# Superexchange as a rigorous lower bound: one C–H σ bond and one unpaired electron of the radical CC[SiH]C with its C4–H13 bond stretched to 1.90 Å

The radical C₃H₉Si (SMILES CC[SiH]C, with its heavy atoms numbered from the left), with its C4–H13 bond stretched from 1.09 to 1.90 Å. We keep 3 electrons in 3 atom-centred combinations of ROHF/6-31G* orbitals of the doublet, and freeze the other 38. They are 1 = sp(C4→H13), 2 = s(H13), 3 = sp(Si). Only the Coulomb integrals (pp|qq) are kept, and the mean field of the others is included in h.

H = Σ h_pq E_pq + ½ Σ (pq|rs) (E_pq E_rs − δ_qr E_ps), where E_pq = a†_p↑ a_q↑ + a†_p↓ a_q↓. It is defined by these rounded integrals, in units of 5 millihartree, with h_pq = h_qp and (pq|rs) = (qp|rs) = (rs|pq). Any others are zero.
h11 = −187, h22 = −185, h33 = −139, h12 = −25, h13 = 15
(11|11) = 127, (11|22) = 64, (11|33) = 44, (22|22) = 129, (22|33) = 30, (33|33) = 84

Proved bounds are rounded outwards, and the gaps between them come from the printed numbers. Means, estimates and other approximate numbers below are rounded one at a time, so a list of them can miss its exact total in the last digit, and one that shows as zero may just be small. The bounds and gains that are used to compare choices come from unrounded coefficients, so a proof with rounded ones can differ from them. Choices that are combined are tuned again together, so their gains do not simply add.

The aim is to bound the lowest energy E of 3 electrons from below, starting from the limit of weak hopping. Write n_p = E_pp, T_pq = E_pq + E_qp and S_p for the spin in orbital p, with numbers in place of subscripts, as in T12.

## Charges, spins and hops

H = D − 25 T12 + 15 T13,
where D depends only on the occupations. It is Σ h_pp n_p, plus (pp|pp) for each doubly occupied orbital, plus (pp|qq) n_p n_q for each p < q.

Writing the occupations of orbitals 1 to 3 in a row, D is lowest for 111, where it is −373. If the hops t T_pq between two singly occupied orbitals lead to occupations that are higher by Δ and Δ′, second-order perturbation theory lowers their singlet by J ≈ 2t²/Δ + 2t²/Δ′. That is Anderson's superexchange, which is an estimate and not a bound.

| hop | t | rise in D | estimated J |
| --- | --- | --- | --- |
| T12 | −25 | 75 (to 201), 53 (to 021) | 40.25 |
| T13 | 15 | 69 (to 210), 54 (to 012) | 14.86 |

## A trial state

H is small enough to diagonalize numerically, so we use the ground state to choose the total spin and up to six ways to pair the spins. Start from a spin state Φ with the occupations 111, creating the electrons in the order of their orbitals. A bracket [pq] means that the spins of p and q are ↑↓ − ↓↑, and any other lone spin is up. Then mix in the hops, with amplitudes that are tuned between 0 and twice the estimate −t/Δ, and rounded:
Φ = 10[12] + 3[13]
X = 0.32 E12 + 0.41 E21 − 0.24 E13 − 0.28 E31
ψ = (1 + X + X²/2) Φ
Summing exactly over its determinants gives, for the main couplings and hops,
⟨S1·S2⟩ ≈ −0.50, ⟨S1·S3⟩ ≈ −0.16
⟨T12⟩ ≈ 1.57, ⟨T13⟩ ≈ −0.62
The hops contribute −48.65 to its energy and the rest of H −355.81, both rounded up, so E ≤ −404.46.

## Completing the square on each hop

When orbitals p and q hold two electrons, T_pq connects only their singlet |s⟩ to |20⟩ and |02⟩, each with the amplitude √2. For any α, α′ > 0 take the vectors x = α|20⟩ + √2 t|s⟩ and y = α′|02⟩ + √2 t|s⟩. The nonnegative operator xx†/α + yy†/α′ is then that part of t T_pq, plus α|20⟩⟨20| + α′|02⟩⟨02| + J|s⟩⟨s|. When they hold one or three electrons, T_pq has the eigenvalues ±1, so t T_pq + |t| ≥ 0. Altogether,
t T_pq ≥ −F(n_p, n_q) − J |s⟩⟨s|, with J = 2t²/α + 2t²/α′,
where F(2, 0) = α, F(0, 2) = α′, F = |t| when n_p + n_q is odd, and F = 0 otherwise. On singly occupied orbitals |s⟩⟨s| = ¼ − S_p·S_q.

A larger α gives a smaller J, but it is taken from the energy of the ionic occupations, which mustn't sink below the rest. So α can be about Δ, less |t| for each other hop that the transfer leaves with an odd number of electrons, plus the spin energy that the transfer destroys. Occupations with two transfers limit the sum of two α, and at a fixed sum, Σ t²/α is least with each α in proportion to |t|. These values were tuned numerically, and each J is rounded up. To allow for rounding, the tuning for a proof keeps 1.5 millihartree to spare on all the occupations but those of Φ.

| hop | Σ of the sizes of the other hops at its ends | α | α′ | J |
| --- | --- | --- | --- | --- |
| T12 | 15 | 94 | 72 | 30.66 |
| T13 | 25 | 78 | 63 | 12.92 |

Now H is at least D − Σ F plus spin terms. These are −J/4 for each hop whose orbitals are both singly occupied, and the Heisenberg model
30.66 S1·S2 + 12.92 S1·S3

## Bounding the spins

Each S_p·S_q lies between −¾ and ¼, which gives about −32.69. But a spin can't satisfy all its couplings at once, so split the model into clusters and bound each whole. Three spins with the couplings a, b and c have their lowest doublet at −(a + b + c)/4 − ½ √(a² + b² + c² − ab − bc − ca), because adding (a + b + c)/4 leaves an operator whose square is constant on doublets.

- 30.66 S1·S2 + 12.92 S1·S3 has a, b, c = 30.66, 12.92, 0, so the lowest doublet is near −24.23 and the state with all spins up near 10.90. It is at least −24.23.

With −J/4 for each hop between lone spins, summed and rounded down, the spin terms in 111 are at least −24.23 − 10.9 = −35.13.

## Checking the occupations

An empty or doubly occupied orbital has no spin, so it drops out of its clusters, and what is left of each is bounded in the same way, rounding down. What remains is a classical problem: to find the lowest total among the 7 ways to occupy the orbitals. The closest contenders are these.

| occupations | D − D(111) | Σ F | spin terms, at least | total |
| --- | --- | --- | --- | --- |
| 111 | 0 | 0 | −35.13 | −35.13 |
| 021 | 53 | 87 | 0 | −34 |
| 012 | 54 | 88 | 0 | −34 |
| 210 | 69 | 103 | 0 | −34 |
| 201 | 75 | 109 | 0 | −34 |

The other 2 have totals of at least 33. Hence E ≥ −373 − 35.13 = −408.13.

The lower bound is at most 3.67 below the upper bound. Evaluating each nonnegative part in ψ shows where that slack lies.

| part | slack |
| --- | --- |
| the squares for T12 | 0.60 |
| the squares for T13 | 2.03 |
| the bounds on the spin terms | 0.01 |
| occupations whose total isn't the lowest | 1.03 |

## Result

So −408.13 ≤ E ≤ −404.46 is proved for this Hamiltonian. The window is 3.67 wide (about 18 millihartree). Diagonalizing in floating point gives E ≈ −404.51, which isn't part of the proof.

# The same method for the out-of-plane π electrons of acrylonitrile with its C1–C2 bond stretched to 1.50 Å

Acrylonitrile (C₃H₃N, SMILES C=CC#N, with its heavy atoms numbered from the left), with its C1–C2 bond stretched from 1.33 to 1.50 Å. Bond lengths in Å: C3–N 1.15. We keep 4 electrons in 4 atom-centred combinations of RHF/cc-pVDZ orbitals, and freeze the other 24. They are 1 = p(C1), 2 = p(C2), 3 = p(C3), 4 = p(N). Only the Coulomb integrals (pp|qq) are kept, and the mean field of the others is included in h.

H = Σ h_pq E_pq + ½ Σ (pq|rs) (E_pq E_rs − δ_qr E_ps), where E_pq = a†_p↑ a_q↑ + a†_p↓ a_q↓. It is defined by these rounded integrals, in millihartree, with h_pq = h_qp and (pq|rs) = (qp|rs) = (rs|pq). Any others are zero.
h11 = −1033, h22 = −1238, h33 = −1299, h44 = −1231, h12 = −116, h13 = 8, h14 = 1, h23 = −142, h24 = 39, h34 = −207
(11|11) = 591, (11|22) = 311, (11|33) = 197, (11|44) = 144, (22|22) = 609, (22|33) = 319, (22|44) = 198, (33|33) = 649, (33|44) = 388, (44|44) = 747

The aim is to bound the lowest energy E of 4 electrons from below, starting from the limit of weak hopping.

## Charges, spins and hops

H = D − 116 T12 + 8 T13 + T14 − 142 T23 + 39 T24 − 207 T34,
where D depends only on the occupations. It is Σ h_pp n_p, plus (pp|pp) for each doubly occupied orbital, plus (pp|qq) n_p n_q for each p < q.

Writing the occupations of orbitals 1 to 4 in a row, D is lowest for 1111, where it is −3244.

| hop | t | rise in D | estimated J |
| --- | --- | --- | --- |
| T12 | −116 | 309 (to 2011), 269 (to 0211) | 187.1 |
| T13 | 8 | 408 (to 2101), 438 (to 0121) | 0.6 |
| T14 | 1 | 567 (to 2110), 483 (to 0112) | 0.0 |
| T23 | −142 | 275 (to 1201), 345 (to 1021) | 263.5 |
| T24 | 39 | 502 (to 1210), 458 (to 1012) | 12.7 |
| T34 | −207 | 367 (to 1120), 253 (to 1102) | 572.2 |

## A trial state

H is small enough to diagonalize numerically, so we use the ground state to choose the total spin and up to six ways to pair the spins. Start from a spin state Φ with the occupations 1111, creating the electrons in the order of their orbitals. A bracket [pq] means that the spins of p and q are ↑↓ − ↓↑. Then mix in the hops, with amplitudes that are tuned between 0 and twice the estimate −t/Δ, and rounded:
Φ = 10[12][34] − [13][24]
X = 0.27 E12 + 0.36 E21 − 0.04 E13 + 0.25 E23 + 0.29 E32 − 0.17 E42 + 0.39 E34 + 0.48 E43
ψ = (1 + X + X²/2) Φ
Summing exactly over its determinants gives, for the main couplings and hops,
⟨S1·S2⟩ ≈ −0.58, ⟨S2·S3⟩ ≈ −0.06, ⟨S3·S4⟩ ≈ −0.52
⟨T12⟩ ≈ 1.41, ⟨T23⟩ ≈ 0.49, ⟨T34⟩ ≈ 1.66
The hops contribute −580.6 to its energy and the rest of H −3103.0, both rounded up, so E ≤ −3683.6.

## Completing the square on each hop

These values were tuned numerically, and each J is rounded up.

| hop | Σ of the sizes of the other hops at its ends | α | α′ | J |
| --- | --- | --- | --- | --- |
| T12 | 190 | 328 | 292 | 174.3 |
| T13 | 466 | 70 | 74 | 3.6 |
| T14 | 370 | 2.1 | 1.9 | 2.1 |
| T23 | 370 | 269 | 303 | 283.1 |
| T24 | 466 | 362 | 341 | 17.4 |
| T34 | 190 | 578 | 493 | 322.1 |

Now H is at least D − Σ F plus spin terms. These are −J/4 for each hop whose orbitals are both singly occupied, and the Heisenberg model
174.3 S1·S2 + 3.6 S1·S3 + 2.1 S1·S4 + 283.1 S2·S3 + 17.4 S2·S4 + 322.1 S3·S4

## Bounding the spins

Each S_p·S_q lies between −¾ and ¼, which gives about −602.0. But a spin can't satisfy all its couplings at once, so split the model into clusters and bound each whole. The formula for three spins also gives the lowest singlet of four spins, with a, b, c = J12 + J34, J13 + J24, J14 + J23 in terms of their couplings. Every level of four spins that isn't a singlet appears among the four states with one spin down.

- 174.3 S1·S2 + 3.6 S1·S3 + 2.1 S1·S4 + 283.1 S2·S3 + 17.4 S2·S4 + 322.1 S3·S4 has a, b, c = 496.4, 21, 285.2, so the lowest singlet is near −406.9, the lowest state with one spin down near −274.6 and the state with all spins up near 200.7. It is at least −407.

With −J/4 for each hop between lone spins, summed and rounded down, the spin terms in 1111 are at least −407 − 200.7 = −607.7.

## Checking the occupations

What remains is a classical problem: to find the lowest total among the 19 ways to occupy the orbitals. The closest contenders are these.

| occupations | D − D(1111) | Σ F | spin terms, at least | total |
| --- | --- | --- | --- | --- |
| 1111 | 0 | 0 | −607.7 | −607.7 |
| 1102 | 253 | 683 | −174.4 | −604.4 |
| 1120 | 367 | 768 | −174.4 | −575.4 |
| 0202 | 454 | 1055.9 | 0 | −601.9 |
| 2020 | 608 | 1211.1 | 0 | −603.1 |
| 2002 | 630 | 1232 | 0 | −602 |
| 0220 | 704 | 1306 | 0 | −602 |

The other 12 have totals of at least −535.2. Hence E ≥ −3244 − 607.7 = −3851.7.

The lower bound is at most 168.1 below the upper bound.

| part | slack |
| --- | --- |
| the squares for T12 | 27.8 |
| the squares for T23 | 50.4 |
| the squares for T34 | 20.0 |
| the squares for the weaker hops | 34.5 |
| the bounds on the spin terms | 9.2 |
| occupations whose total isn't the lowest | 26.1 |
| rounding of the total and of the rows above | 0.1 |

## Letting α depend on the other orbitals

A transfer can cost much less once other electrons have moved, and a single α has to respect the cheapest case. The least rise in D for each of the main hops between lone spins, first from 1111 and then from any occupations with one electron at each of its ends, is: T12, 269 and 201; T13, 408 and 172; T14, 483 and 179; T23, 275 and −29; T24, 458 and 222; T34, 253 and 185.

The other orbitals' occupations commute with T_pq, so its squares may depend on them. When they differ from those in 1111, use other values β and β′ in place of α and α′. The singlet then costs 2t²/β + 2t²/β′, and any excess over J, rounded up, becomes F(1, 1).

With everything optimized again and nothing rounded, the bound would be about −3849.6 without any β. From there, using β for one hop would gain (computed, not proved): T12, 18.7; T13, 0.2; T14, 1.3; T23, 44.7; T24, 0.3; T34, 19.5. Doing it for all of these would gain 45.1. A hop can help with others though not alone, so start from all of them, and leave out each in turn, smallest gain first, if nine tenths of that total remains. Do it for T23.

| hop | α | α′ | J | β, β′ and F(1, 1) |
| --- | --- | --- | --- | --- |
| T12 | 340 | 300 | 168.9 | none |
| T13 | 67 | 67 | 3.9 | none |
| T14 | 73 | 72 | 0.1 | none |
| T23 | 465 | 535 | 162.2 | 185, 185, 273.8 |
| T24 | 327 | 327 | 18.7 | none |
| T34 | 569 | 455 | 339 | none |

The clusters become
- 168.9 S1·S2 + 3.9 S1·S3 + 0.1 S1·S4 + 162.2 S2·S3 + 18.7 S2·S4 + 339 S3·S4 has a, b, c = 507.9, 22.6, 162.3, so the lowest singlet is near −389.6, the lowest state with one spin down near −232.2 and the state with all spins up near 173.2. It is at least −389.6.

With −J/4 for each hop between lone spins, summed and rounded down, the spin terms in 1111 are at least −389.6 − 173.2 = −562.8.

| occupations | D − D(1111) | Σ F | spin terms, at least | total |
| --- | --- | --- | --- | --- |
| 1111 | 0 | 0 | −562.8 | −562.8 |
| 1102 | 253 | 645 | −169 | −561 |
| 0211 | 269 | 490 | −339.1 | −560.1 |
| 1201 | 275 | 835 | −0.2 | −560.2 |
| 2011 | 309 | 530 | −339.1 | −560.1 |
| 1021 | 345 | 905 | −0.2 | −560.2 |
| 1120 | 367 | 759 | −169 | −561 |
| 2020 | 608 | 1167 | 0 | −559 |
| 2002 | 630 | 1189 | 0 | −559 |
| 0220 | 704 | 1263 | 0 | −559 |

The other 9 have totals of at least −558. Hence E ≥ −3244 − 562.8 = −3806.8.

The lower bound is at most 123.2 below the upper bound.

| part | slack |
| --- | --- |
| the squares for T12 | 25.2 |
| the squares for T23 | 29.1 |
| the squares for T34 | 25.2 |
| the squares for the weaker hops | 35.6 |
| the bounds on the spin terms | 0.5 |
| occupations whose total isn't the lowest | 7.6 |

## Result

So −3806.8 ≤ E ≤ −3683.6 is proved for this Hamiltonian. The window is 123.2 millihartree wide. Diagonalizing in floating point gives E ≈ −3706.7, which isn't part of the proof.

# The same method for the out-of-plane π electrons of acrylonitrile with its C1–C2 bond stretched to 2.80 Å

Acrylonitrile (C₃H₃N, SMILES C=CC#N, with its heavy atoms numbered from the left), with its C1–C2 bond stretched from 1.33 to 2.80 Å. Bond lengths in Å: C3–N 1.15. We keep 4 electrons in 4 atom-centred combinations of RHF/cc-pVDZ orbitals, and freeze the other 24. They are 1 = p(C1), 2 = p(C2), 3 = p(C3), 4 = p(N). Only the Coulomb integrals (pp|qq) are kept, and the mean field of the others is included in h.

H = Σ h_pq E_pq + ½ Σ (pq|rs) (E_pq E_rs − δ_qr E_ps), where E_pq = a†_p↑ a_q↑ + a†_p↓ a_q↓. It is defined by these rounded integrals, in millihartree, with h_pq = h_qp and (pq|rs) = (qp|rs) = (rs|pq). Any others are zero.
h11 = −855, h22 = −1098, h33 = −1236, h44 = −1197, h12 = −22, h13 = 1, h14 = 6, h23 = −141, h24 = 41, h34 = −208
(11|11) = 551, (11|22) = 186, (11|33) = 139, (11|44) = 113, (22|22) = 580, (22|33) = 317, (22|44) = 197, (33|33) = 649, (33|44) = 386, (44|44) = 744

The aim is to bound the lowest energy E of 4 electrons from below, starting from the limit of weak hopping.

## Charges, spins and hops

H = D − 22 T12 + T13 + 6 T14 − 141 T23 + 41 T24 − 208 T34,
where D depends only on the occupations. It is Σ h_pp n_p, plus (pp|pp) for each doubly occupied orbital, plus (pp|qq) n_p n_q for each p < q.

Writing the occupations of orbitals 1 to 4 in a row, D is lowest for 1111, where it is −3048.

| hop | t | rise in D | estimated J |
| --- | --- | --- | --- |
| T12 | −22 | 346 (to 2011), 413 (to 0211) | 5.1 |
| T13 | 1 | 389 (to 2101), 533 (to 0121) | 0.0 |
| T14 | 6 | 522 (to 2110), 547 (to 0112) | 0.3 |
| T23 | −141 | 259 (to 1201), 336 (to 1021) | 271.9 |
| T24 | 41 | 486 (to 1210), 444 (to 1012) | 14.5 |
| T34 | −208 | 370 (to 1120), 251 (to 1102) | 578.6 |

## A trial state

H is small enough to diagonalize numerically, so we use the ground state to choose the total spin and up to six ways to pair the spins. Start from a spin state Φ with the occupations 1111, creating the electrons in the order of their orbitals. A bracket [pq] means that the spins of p and q are ↑↓ − ↓↑. Then mix in the hops, with amplitudes that are tuned between 0 and twice the estimate −t/Δ, and rounded:
Φ = 10[12][34] − 3[13][24]
X = 0.06 E12 + 0.06 E21 − 0.01 E13 − 0.02 E14 − 0.02 E41 + 0.34 E23 + 0.35 E32 − 0.18 E42 + 0.5 E34 + 0.59 E43
ψ = (1 + X + X²/2) Φ
Summing exactly over its determinants gives, for the main couplings and hops,
⟨S2·S3⟩ ≈ −0.17, ⟨S3·S4⟩ ≈ −0.44
⟨T23⟩ ≈ 0.79, ⟨T34⟩ ≈ 1.63
The hops contribute −460.57 to its energy and the rest of H −2933.54, both rounded up, so E ≤ −3394.1.

## Completing the square on each hop

These values were tuned numerically, and each J is rounded up.

| hop | Σ of the sizes of the other hops at its ends | α | α′ | J |
| --- | --- | --- | --- | --- |
| T12 | 189 | 82 | 98 | 21.7 |
| T13 | 377 | 52 | 51 | 0.1 |
| T14 | 272 | 15 | 18 | 8.8 |
| T23 | 272 | 412 | 363 | 206.1 |
| T24 | 377 | 542 | 500 | 13 |
| T34 | 189 | 593 | 474 | 328.5 |

Now H is at least D − Σ F plus spin terms. These are −J/4 for each hop whose orbitals are both singly occupied, and the Heisenberg model
21.7 S1·S2 + 0.1 S1·S3 + 8.8 S1·S4 + 206.1 S2·S3 + 13 S2·S4 + 328.5 S3·S4

## Bounding the spins

Each S_p·S_q lies between −¾ and ¼, which gives about −433.7. But a spin can't satisfy all its couplings at once, so split the model into clusters and bound each whole.

- 21.7 S1·S2 + 0.1 S1·S3 + 8.8 S1·S4 + 206.1 S2·S3 + 13 S2·S4 + 328.5 S3·S4 has a, b, c = 350.2, 13.1, 214.9, so the lowest singlet is near −291.5, the lowest state with one spin down near −269.2 and the state with all spins up near 144.6. It is at least −291.5.

With −J/4 for each hop between lone spins, summed and rounded down, the spin terms in 1111 are at least −291.5 − 144.6 = −436.1.

## Checking the occupations

What remains is a classical problem: to find the lowest total among the 19 ways to occupy the orbitals. The closest contenders are these.

| occupations | D − D(1111) | Σ F | spin terms, at least | total |
| --- | --- | --- | --- | --- |
| 1111 | 0 | 0 | −436.1 | −436.1 |
| 1102 | 251 | 663 | −21.8 | −433.8 |
| 1201 | 259 | 684 | −8.8 | −433.8 |
| 1120 | 370 | 782 | −21.8 | −433.8 |
| 1012 | 444 | 877 | −0.2 | −433.2 |
| 1210 | 486 | 919 | −0.2 | −433.2 |
| 0202 | 570 | 1002 | 0 | −432 |
| 2020 | 622 | 1053 | 0 | −431 |
| 2002 | 691 | 1108 | 0 | −417 |
| 0220 | 877 | 1284 | 0 | −407 |

The other 9 have totals of at least −307.8. Hence E ≥ −3048 − 436.1 = −3484.1.

The lower bound is at most 90.0 below the upper bound.

| part | slack |
| --- | --- |
| the squares for T23 | 23.9 |
| the squares for T34 | 9.9 |
| the squares for the weaker hops | 48.1 |
| the bounds on the spin terms | 0.6 |
| occupations whose total isn't the lowest | 7.5 |

## Letting α depend on the other orbitals

The least rise in D for each of the main hops between lone spins, first from 1111 and then from any occupations with one electron at each of its ends, is: T12, 346 and 252; T13, 389 and 247; T14, 522 and 286; T23, 259 and 23; T24, 444 and 302; T34, 251 and 157.

The other orbitals' occupations commute with T_pq, so its squares may depend on them. When they differ from those in 1111, use other values β and β′ in place of α and α′.

With everything optimized again and nothing rounded, the bound would be about −3482.7 without any β. From there, using β for one hop would gain (computed, not proved): T12, 9.3; T13, 0.0; T14, 4.2; T23, 22.8; T24, 0.0; T34, 17.2. Doing it for all of these would gain 23.2. A hop can help with others though not alone, so start from all of them, and leave out each in turn, smallest gain first, if nine tenths of that total remains. Do it for T23.

| hop | α | α′ | J | β, β′ and F(1, 1) |
| --- | --- | --- | --- | --- |
| T12 | 234 | 301 | 7.4 | none |
| T13 | 9.5 | 9.5 | 0.5 | none |
| T14 | 73 | 83 | 1.9 | none |
| T23 | 396 | 473 | 184.5 | 130, 140, 405.4 |
| T24 | 392 | 392 | 17.2 | none |
| T34 | 584 | 465 | 334.3 | none |

The clusters become
- 7.4 S1·S2 + 0.5 S1·S3 + 1.9 S1·S4 + 184.5 S2·S3 + 17.2 S2·S4 + 334.3 S3·S4 has a, b, c = 341.7, 17.7, 186.4, so the lowest singlet is near −276.8, the lowest state with one spin down near −269.6 and the state with all spins up near 136.5. It is at least −276.8.

With −J/4 for each hop between lone spins, summed and rounded down, the spin terms in 1111 are at least −276.8 − 136.5 = −413.3.

| occupations | D − D(1111) | Σ F | spin terms, at least | total |
| --- | --- | --- | --- | --- |
| 1111 | 0 | 0 | −413.3 | −413.3 |
| 1102 | 251 | 654 | −7.5 | −410.5 |
| 1201 | 259 | 668 | −2 | −411 |
| 1021 | 336 | 745 | −2 | −411 |
| 2011 | 346 | 423 | −334.4 | −411.4 |
| 1120 | 370 | 773 | −7.5 | −410.5 |
| 0211 | 413 | 490 | −334.4 | −411.4 |
| 2110 | 522 | 750.4 | −184.6 | −413 |
| 2002 | 691 | 1100.5 | 0 | −409.5 |
| 0220 | 877 | 1286.5 | 0 | −409.5 |

The other 9 have totals of at least −409. Hence E ≥ −3048 − 413.3 = −3461.3.

The lower bound is at most 67.2 below the upper bound.

| part | slack |
| --- | --- |
| the squares for T23 | 20.7 |
| the squares for T34 | 11.1 |
| the squares for the weaker hops | 30.9 |
| the bounds on the spin terms | 0.1 |
| occupations whose total isn't the lowest | 4.4 |

## Result

So −3461.3 ≤ E ≤ −3394.1 is proved for this Hamiltonian. The window is 67.2 millihartree wide. Diagonalizing in floating point gives E ≈ −3397.4, which isn't part of the proof.